Weighted clusters for a compass-type model on a six-coordinated hexagonal net, K = (1, 1)

Spins 1/2 with Pauli matrices σ = (X, Y, Z) sit on an infinite six-coordinated hexagonal net. Its 3D cell has six sites (A1 to A6), and A2(−1,0,0) is A2 shifted by (−1,0,0) cells. Each cell's 18 bonds form two symmetry classes:
class 1, K₁ = 1: x-bonds A1–A2(−1,0,0), A3–A5, A4–A6(0,0,−1); y-bonds A1–A3, A2–A4, A5–A6(−1,0,0) (making chains)
class 2, K₂ = 1: x-bonds A1–A3(1,0,0), A1–A3(−1,−1,0), A2–A4(0,−1,0), A2–A4(1,1,0), A5–A6, A5–A6(−1,1,0); y-bonds A1–A2, A1–A2(−1,1,0), A3–A5(0,−1,0), A3–A5(1,1,0), A4–A6(1,0,−1), A4–A6(−1,−1,−1) (making separate nets)
H = Σ K σᵞᵢσᵞⱼ counts each bond once. Here γ is the bond's own axis. Bound the ground-state energy per site, e.

Bounds are rounded outwards (lower ones down, upper ones up), and a tiny safety margin can shift even round values. Gaps and percentages come from the printed numbers.

Let k₁, k₂ be the means of ⟨σᵞσᵞ⟩ over each class. Then e = k₁ + 2k₂. A symmetry that permutes the bonds' axes permutes X, Y and Z with them, by a rotation that includes time reversal if the permutation is odd. A site's half of its bonds splits by axis into anticommuting sums, with norms (1.5, 1.5) at A1. Their squares add, so e ≥ −√(1.5² + 1.5²) ≥ −2.1214.

Any state bounds e from above. These repeat a unit along the given cell vectors, perhaps with commuting or disjoint gates on top, so that interval arithmetic can evaluate them on the infinite lattice.
optimized unit | repeated by | e ≤
six unentangled spins | (1,0,0) (0,1,0) (0,0,1) | −1.5 + 10⁻⁶
six spins with 18 commuting gates exp(−iθSᶻSᶻ), one a bond, in local axes | (1,0,0) (0,1,0) (0,0,1) | −1.6215
one 16-site and one 8-site cluster | (2,2,0) (1,−1,0) (0,1,1) | −1.5635
one 16-site and one 8-site cluster joined by six 4-site gates | (2,2,0) (1,−1,0) (0,1,1) | −1.5944

For Anderson's cluster bound, spread one cell's total couplings, 6 for k₁ and 12 for k₂, over the matching terms in a cluster, to make an operator W. Averaged over its symmetry copies, ⟨W⟩ = 6e in the ground state, so e ≥ λ/6 for its lowest eigenvalue λ. The weights can be tuned, and other terms added with weights that cancel over equivalent places, since neither changes that average. These are five of 46 clusters tried with tuned weights, each the best trade-off of bound and simplicity in its size range, except V, picked as a weaker contrast:
I, A1 with two of its six neighbours and two further sites: A1, A2(−1,1,0), A3(−1,−1,0), A1(0,1,0), A1(−1,−1,0)
II, A1 with four of its six neighbours and two further sites: A1, A3, A2(−1,0,0), A1(−1,0,0), A2, A3(1,0,0), A1(1,0,0)
III, A1 with its six neighbours and two further sites: A1, A3, A2(−1,0,0), A1(−1,0,0), A2, A3(1,0,0), A1(1,0,0), A2(−1,1,0), A3(−1,−1,0)
IV, A1 with its six neighbours and four further sites: A1, A3, A2(−1,0,0), A1(−1,0,0), A2, A3(1,0,0), A1(1,0,0), A2(−1,1,0), A3(−1,−1,0), A5, A4(−1,0,0)
V, a square with six of its 16 neighbours and one further site: A1, A2, A1(1,0,0), A3(1,0,0), A3, A2(−1,0,0), A1(−1,0,0), A2(0,1,0), A3(0,−1,0), A4, A5(1,0,0)

The table has certified lower bounds on e, with the number of free weights in brackets. The gap is from a row's best bound to the best trial state's energy, relative to that energy's magnitude, 1.6215.
cluster | sites | bonds by class | equal weights | tuned weights | added pair terms | added four-site terms | gap | seconds
I | 5 | 2+2 | −2.0001 | none free | none free | none free | 23% | <0.1
II | 7 | 4+4 | −1.9207 | −1.8973 (2) | −1.8973 (10) | −1.8967 (21) | 17% | 0.3
III | 9 | 4+6 | −1.8634 | −1.8463 (3) | −1.8463 (16) | not run | 14% | 0.3
IV | 11 | 6+8 | −1.8526 | −1.7996 (5) | −1.7962 (28) | not run | 11% | 3
V | 11 | 6+8 | −1.8804 | −1.8443 (5) | −1.8242 (37) | not run | 13% | 4
On IV, tuned weights close 23% of the gap from −1.8526 and added pair terms 1.5%.

Number the sites of IV from 1 to 11. Each row's terms share its weight evenly.
for | terms | equal weight | mean in a ground state of that W | tuned weight
k₁ | 1–2, 1–3 | 2 | −0.469 | 3.5
k₁ | 2–10, 3–11 | 2 | −0.633 | 1.2
k₁ | 5–7, 6–7 | 2 | −0.646 | 1.3
k₂ | 1–5, 1–6 | 3 | −0.594 | 3.8
k₂ | 1–8, 1–9 | 3 | −0.551 | 4.6
k₂ | 2–4, 3–4 | 3 | −0.689 | 1.5
k₂ | 8–11, 9–10 | 3 | −0.706 | 2.1
Equal weights let k₂ be −0.706 on 8–11 but −0.551 on the equivalent 1–8. Tuning gives these two terms the weights 1.1 and 2.3, and both means become −0.615 in a mixture of the tuned W's lowest states. With these rounded weights, interval Cholesky factorization proves W ≥ −10.7974, so e ≥ −1.7996.

The best lower bound is the table's entry for IV with added pair terms, whose certificate isn't printed. So −1.7962 ≤ e ≤ −1.6215, which is 0.1215 to 0.2962 below the unentangled state's −1.5.
uncertified mean | optimum of cluster IV | best trial state | difference × coefficient in e
k₁ | −0.5744 | −0.5405 | 0.0339
k₂ | −0.6109 | −0.5405 | 0.1408
The last column adds up to 0.1747, which is cluster IV's gap.

Retuning cluster IV, without added terms, at other values of K₂ gives these bounds, beside its uncertified means:
K₂ | e ≥ | k₁ | k₂
0.25 | −0.9113 | −0.64 | −0.54
0.5 | −1.1958 | −0.61 | −0.59
0.75 | −1.4944 | −0.59 | −0.61
1.25 | −2.1087 | −0.56 | −0.62
1.5 | −2.4203 | −0.54 | −0.63
2 | −3.0483 | −0.53 | −0.63
Used as a trial state at another K₂, the original ground state has energy e + (2k₂)(K₂ − 1), which can't be below that row's bound. Since e ≤ −1.6215, K₂ = 2 gives k₂ ≥ (−3.0483 + 1.6215)/2 ≥ −0.714 and K₂ = 0.25 gives k₂ ≤ (−0.9113 + 1.6215)/(−1.5) ≤ −0.473.